Density-matrix bounds for HCCCHNH as it twists about C1–N, (4e, 4o)

The model geometry is planar Cs, with these bond lengths in Å: C1–N 1.28; C1–C2 1.42; C2–C3 1.20; N–H1 1.02; C1–H2 1.07; C3–H3 1.05. Angles: C1–C2–C3 180°, C2–C3–H3 180°, C2–C1–N 124°, H2–C1–N 117°, H1–N–C1 116°. Dihedral: C2–C1–N–H1 0°. From there the two halves turn rigidly about C1–N, until the dihedral H1–N–C1–C2 is θ = 0°, 30°, 60°, 90°, 120°, 150° and 180°. At each point H is the Coulomb Hamiltonian of 4 electrons in the 4 natural orbitals of a singlet CASSCF/def2-SVP solution, with 12 inner orbitals kept full. This finite model is defined by its integrals in double precision, and its lower bounds say nothing about the continuum.

Orbitals at 0° (main atomic weights):
1: π(C–C); C2 2p 46%, C3 2p 36%
2: π(C1–N); N 2p 50%, C1 2p 33%
3: π*(C1–N); N 2p 41%, C1 2p 36%
4: π*(C–C); C2 2p 44%, C3 2p 33%

E(θ) is H's lowest singlet eigenvalue, in millihartree (mEh) from −169.572 hartree. The correlation energy will mean its depth below the restricted Hartree–Fock solution of H that is reached from Φ, the closed-shell determinant of these orbitals with most weight in that state. How do the lower bounds hold up along this path, and do MP2 or coupled cluster fall below them?

Energy bounds are rounded outwards (lower ones down, upper ones up), and MP2, CCSD and CCSD(T) energies towards E. The bounds' gaps, and the percentages that follow, come from the printed numbers, and are rounded up where marked ≤.

⟨H⟩ is linear in the one- and two-electron density matrices (the moments), so its minimum under conditions that every state obeys is a lower bound, here certified in interval arithmetic. The minimizing moments are called the optimum. With annihilators a, occupations n = a†a and their total N, ⟨B†B⟩ ≥ 0 for any linear combination B of monomials aa (D), a†a† (Q) or a†a (G). For aaa (T1) or a†aa (T2), the three-electron terms cancel in ⟨B†B + BB†⟩ ≥ 0. The moments are spin-invariant, and obey the sum rules ⟨X(N − 4)⟩ = ⟨XS_z⟩ = 0 for X = 1 or a†a.

Full CI gives the trial state Ψ, which is numerically exact, so the gaps below are the lower bounds' own slack.
θ | natural occupations | weight of Φ | correlation energy | E ≤
0° | 1.95 1.89 0.11 0.05 | 0.92 | 59.2 | −59.479
30° | 1.95 1.89 0.12 0.05 | 0.92 | 60.8 | −46.215
60° | 1.94 1.86 0.14 0.05 | 0.91 | 64.7 | −10.803
90° | 1.94 1.88 0.13 0.05 | 0.91 | 63.1 | 22.779
120° | 1.94 1.86 0.14 0.05 | 0.91 | 64.7 | −8.981
150° | 1.95 1.89 0.12 0.05 | 0.92 | 60.8 | −43.823
180° | 1.95 1.89 0.11 0.05 | 0.92 | 59.1 | −56.835

Lower bounds, with each gap as a share of the correlation energy:
θ | DQ | DQG | DQG+T1 | DQG+T1+T2
0° | −81.5 (37%) | −60.648 (2.0%) | −59.494 (0.025%) | −59.480 (≤ 0.0017%)
30° | −67.8 (36%) | −47.402 (2.0%) | −46.230 (0.025%) | −46.216 (≤ 0.0017%)
60° | −31.4 (32%) | −12.072 (2.0%) | −10.819 (0.025%) | −10.804 (≤ 0.0016%)
90° | 1.0 (35%) | 21.424 (2.1%) | 22.761 (0.029%) | 22.778 (≤ 0.0016%)
120° | −30.6 (33%) | −10.321 (2.1%) | −8.998 (0.026%) | −8.982 (≤ 0.0016%)
150° | −65.8 (36%) | −45.040 (2.0%) | −43.838 (0.025%) | −43.824 (≤ 0.0017%)
180° | −79.0 (38%) | −58.008 (2.0%) | −56.850 (0.025%) | −56.836 (≤ 0.0017%)
mean seconds | 0.04 | 0.07 | 0.09 | 0.2

Next is the DQG optimum, uncertified. An eigenvalue is the least value of a condition's mean square over B with coefficients of norm 1 (– if above −10⁻⁵).
θ | DQG gap | largest difference from Ψ's occupations | T1 eigenvalue | T2 eigenvalue | gap closed by T1
0° | 1.169 | 0.0031 | −0.0056 | −0.0091 | 99%
30° | 1.187 | 0.0029 | −0.0056 | −0.0091 | 99%
60° | 1.269 | 0.0028 | −0.0057 | −0.0092 | 99%
90° | 1.355 | 0.0029 | −0.0054 | −0.0089 | 99%
120° | 1.340 | 0.0028 | −0.0057 | −0.0093 | 99%
150° | 1.217 | 0.0029 | −0.0056 | −0.0091 | 99%
180° | 1.173 | 0.0030 | −0.0055 | −0.0091 | 99%

At 0°, Ψ has the leading weights |2200⟩ 0.921, |2020⟩ 0.039, |1111⟩ 0.015 (digits are occupations of that point's natural orbitals, in order). The DQG optimum violates T1, for example on orbitals 1 [π(C–C)], 2 [π(C1–N)] and 3 [π*(C1–N)]. Take B₁ = a₃↑a₂↓a₁↑ and B₂ = a₃↓a₂↑a₁↑ (braces are anticommutators).
rounded mean of | Ψ | DQG
{B₁†, B₁} = n₁↑n₂↓n₃↑ + (1−n₁↑)(1−n₂↓)(1−n₃↑) = 1 − n₁↑ − n₂↓ − n₃↑ + n₁↑n₂↓ + n₁↑n₃↑ + n₂↓n₃↑ | 0.0057 | 0.0015
{B₂†, B₂} = n₁↑n₂↑n₃↓ + (1−n₁↑)(1−n₂↑)(1−n₃↓) | 0.0010 | 0.0004
{B₁†, B₂} = [n₁↑ + (1−n₁↑)]a†₂↓a†₃↑a₃↓a₂↑ = a†₂↓a†₃↑a₃↓a₂↑ | 0.0020 | 0.0031
In the last column the cross term's size exceeds the Cauchy–Schwarz limit √(0.0015×0.0004) = 0.0008. For B = B₁ − B₂, ⟨B†B + BB†⟩ = 0.0015 + 0.0004 − 2×0.0031 = −0.0043, against 0.0027 in Ψ. Alone, this 2×2 block gives E ≥ −60.466, closing 16% of the gap.

At 90°, where the DQG gap is largest in mEh, Ψ has the leading weights |2200⟩ 0.914, |2020⟩ 0.047, |1111⟩ 0.012. The DQG optimum violates T1, for example on orbitals 1 [π(C–C)], 2 [π(C1–N)], 3 [π*(C1–N)] and 4 [π*(C–C)]. Take B₁ = a₄↑a₃↓a₂↑ and B₂ = a₄↑a₃↑a₁↓.
rounded mean of | Ψ | DQG
{B₁†, B₁} = n₂↑n₃↓n₄↑ + (1−n₂↑)(1−n₃↓)(1−n₄↑) = 1 − n₂↑ − n₃↓ − n₄↑ + n₂↑n₃↓ + n₂↑n₄↑ + n₃↓n₄↑ | 0.0077 | 0.0038
{B₂†, B₂} = n₁↓n₃↑n₄↑ + (1−n₁↓)(1−n₃↑)(1−n₄↑) | 0.0010 | 0.0005
{B₁†, B₂} = [n₄↑ + (1−n₄↑)]a†₂↑a†₃↓a₃↑a₁↓ = a†₂↑a†₃↓a₃↑a₁↓ | −0.0020 | −0.0035
In the last column the cross term's size exceeds the Cauchy–Schwarz limit √(0.0038×0.0005) = 0.0014. For B = B₁ + B₂, ⟨B†B + BB†⟩ = 0.0038 + 0.0005 − 2×0.0035 = −0.0027, against 0.0047 in Ψ. Alone, this 2×2 block gives E ≥ 21.622, closing 15% of the gap.

At 180°, Ψ has the leading weights |2200⟩ 0.921, |2020⟩ 0.039, |1111⟩ 0.015. The DQG optimum violates T1, for example on orbitals 1 [π(C–C)], 2 [π(C1–N)] and 3 [π*(C1–N)]. Take B₁ = a₃↑a₂↓a₁↑ and B₂ = a₃↓a₂↑a₁↑.
rounded mean of | Ψ | DQG
{B₁†, B₁} = n₁↑n₂↓n₃↑ + (1−n₁↑)(1−n₂↓)(1−n₃↑) = 1 − n₁↑ − n₂↓ − n₃↑ + n₁↑n₂↓ + n₁↑n₃↑ + n₂↓n₃↑ | 0.0057 | 0.0016
{B₂†, B₂} = n₁↑n₂↑n₃↓ + (1−n₁↑)(1−n₂↑)(1−n₃↓) | 0.0010 | 0.0004
{B₁†, B₂} = [n₁↑ + (1−n₁↑)]a†₂↓a†₃↑a₃↓a₂↑ = a†₂↓a†₃↑a₃↓a₂↑ | 0.0020 | 0.0031
In the last column the cross term's size exceeds the Cauchy–Schwarz limit √(0.0016×0.0004) = 0.0008. For B = B₁ − B₂, ⟨B†B + BB†⟩ = 0.0016 + 0.0004 − 2×0.0031 = −0.0042, against 0.0027 in Ψ. Alone, this 2×2 block gives E ≥ −57.826, closing 16% of the gap.

MP2, CCSD (iterated from the CISD amplitudes) and CCSD(T) are floating-point values for the same H, on the restricted Hartree–Fock solution that Φ relaxes to.
θ | HOMO–LUMO gap (hartree) | MP2 | CCSD | CCSD(T)
0° | 0.54 | −32.4 | −59.344 | −59.446
30° | 0.53 | −18.1 | −46.077 | −46.185
60° | 0.51 | 19.9 | −10.657 | −10.785
90° | 0.52 | 51.3 | 22.956 | 22.809
120° | 0.51 | 21.6 | −8.832 | −8.964
150° | 0.53 | −15.8 | −43.683 | −43.792
180° | 0.54 | −29.9 | −56.699 | −56.801
All the values shown lie above the upper bounds, and so above E.

One point's lower bound and another's upper bound enclose E(90°) − E(0°), which the trial energies put at 82.258.
conditions | at least | at most | width over that
DQG | 21.424 − (−59.479) = 80.903 | 22.779 − (−60.648) = 83.427 | 3.1%
DQG+T1 | 22.761 − (−59.479) = 82.24 | 22.779 − (−59.494) = 82.273 | 0.040%
DQG+T1+T2 | 22.778 − (−59.479) = 82.257 | 22.779 − (−59.480) = 82.259 | 0.0024%
DQG proves that 0° is the lowest of these points in this orbital space, whereas DQ cannot rule out 30°, 150° or 180°.